The head of the 1 ← 0 band of ⁹Be³⁷Cl⁻

For the ¹Σ⁺ state of ⁹Be³⁷Cl⁻, let ρ = r/(1.97 Å) > 0 be the scaled bond length and z = 1 − 1/ρ. At rotational quantum number J, in cm⁻¹,

H_J = 0.5995(−d²/dρ² + J(J + 1)/ρ²) + V, V = 118600z² − 194000z³ − 91000z⁴ − 33000z⁵ + 2200000z⁶.

The constant B = 0.5995 belongs to the reduced mass 7.2457 u. V was fitted to CCSD(T)/def2-TZVPPD energies from 1.70 to 2.47 Å (rms error 2 cm⁻¹ about its unrounded minimum) and made to keep a single well outside that range; the rounded numbers define H_J.

Its eigenvalues are E(v, J), v = 0, 1, …. The R branch has lines R(J) = E(1, J + 1) − E(0, J). Find a J at which they stop rising and turn back, and prove it. All claims are about this model, not about experiment.

Bounds, including derived ones, are rounded outwards (lower ones down, upper ones up). Widths come from the rounded bounds, not all of which are printed.

An uncertified grid solution has rotational constants B₀ = 0.59412 and B₁ = 0.58320. With m = J + 1 the lines are then near 516.47 + 1.17732m − 0.01092m², highest at J ≈ 52.9. The centrifugal term −4Dm³, with D = 0.5995²/118600 = 3.03×10⁻⁶, moves this to 48.8, and the grid's own lines peak at J = 47. A proof needs opposite signs for

R(47) − R(46) = E(1, 48) − E(1, 47) − E(0, 47) + E(0, 46),
R(48) − R(47) = E(1, 49) − E(1, 48) − E(0, 48) + E(0, 47).

Upper bounds alone decide neither. Sharp lower bounds up to v = 1 need a rough one on v = 2. Sturm's theorem gives V ≥ 67000(z + 0.004)² − 3 on z < 1. This Kratzer potential has the exact levels 67000·1.004²·(1 − g/n²) − 3, with g = 67000/0.5995 = 111759.800 and n = v + ½ + √(g + (J + ½)²). Hence E(2, 46) ≥ 2249.5 (n = 340.023406), E(2, 47) ≥ 2302.9 (n = 340.162627), E(2, 48) ≥ 2357.4 (n = 340.304751) and E(2, 49) ≥ 2412.9 (n = 340.449774).

At J = 48, the 2 functions ρ^(424.7 + k) exp(−415ρ), k = 0, 1, have Ritz values θ = 1644.95, 2135.95, rounded up. The residuals (H − θᵢ)φᵢ of the Ritz vectors have the Gram matrix

G ≈ [375.8, −212.7; −212.7, 1358].

The distances to 2357.4 are d = 712.5, 221.5. Lehmann's lower bounds are the eigenvalues of the matrix form of Temple's formula,

θᵢδᵢⱼ − Gᵢⱼ/√(dᵢdⱼ) ≈ [1644.41, 0.54; 0.54, 2129.81],

namely E(0, 48) ≥ 1644.41 and E(1, 48) ≥ 2129.81.

The table's first two rows take their upper bounds from ρ^424.7 to ρ^425.7, times exp(−415ρ), and each later row adds one power at either end. Widths of enclosures are relative to 2B = 1.199, the spacing of lines near the band's origin. Bounds that are not printed are kept to 7 decimals. Lehmann's times leave out optimizing the Kratzer potential and the exponents.

lower bounds | width of E(0, 48) | width of E(1, 48) | R(47) − R(46) | R(48) − R(47) | time
Kratzer | 5040% | 13600% | [−224, 224] | [−224, 224] | 200 ms
Lehmann, 2 functions | 45% | 512% | [−7, 7] | [−7, 7] | 20 ms
Lehmann, 4 functions | 1.0% | 482% | [−6, 6] | [−6, 6] | 20 ms
Lehmann, 6 functions | 0.11% | 2.3% | [−0.011, 0.048] | [−0.038, 0.019] | 20 ms
Lehmann, 8 functions | 0.00053% | 0.15% | [0.0164, 0.0197] | [−0.0120, −0.0080] | 30 ms
Lehmann, 10 functions | 8.3×10⁻⁶% | 0.0060% | [0.01810, 0.01825] | [−0.00996, −0.00980] | 40 ms
Lehmann, 12 functions | 8.3×10⁻⁶% | 4.2×10⁻⁵% | [0.0181727, 0.0181737] | [−0.0098741, −0.0098727] | 50 ms

Both signs are first decided with 8 functions. The last row gives

J | E(0, J) | E(1, J + 1) | R(J)
46 | [1534.4771087, 1534.4771088] | [2080.4586876, 2080.4586879] | [545.9815788, 545.9815792]
47 | [1589.0345571, 1589.0345572] | [2135.0343091, 2135.0343096] | [545.9997519, 545.9997525]
48 | [1644.6953534, 1644.6953535] | [2190.6852319, 2190.6852326] | [545.9898784, 545.9898792]

So the R branch of ⁹Be³⁷Cl⁻ turns back at J = 47, about 29.5 cm⁻¹ above the band's origin. The rigid estimate 52.9 is 6 lines too late, and the corrected one, 48.8, is 2 lines too late.

Gaps and ratios use the printed bounds unless stated. Intermediate decimals and uncertified values are each rounded from full precision.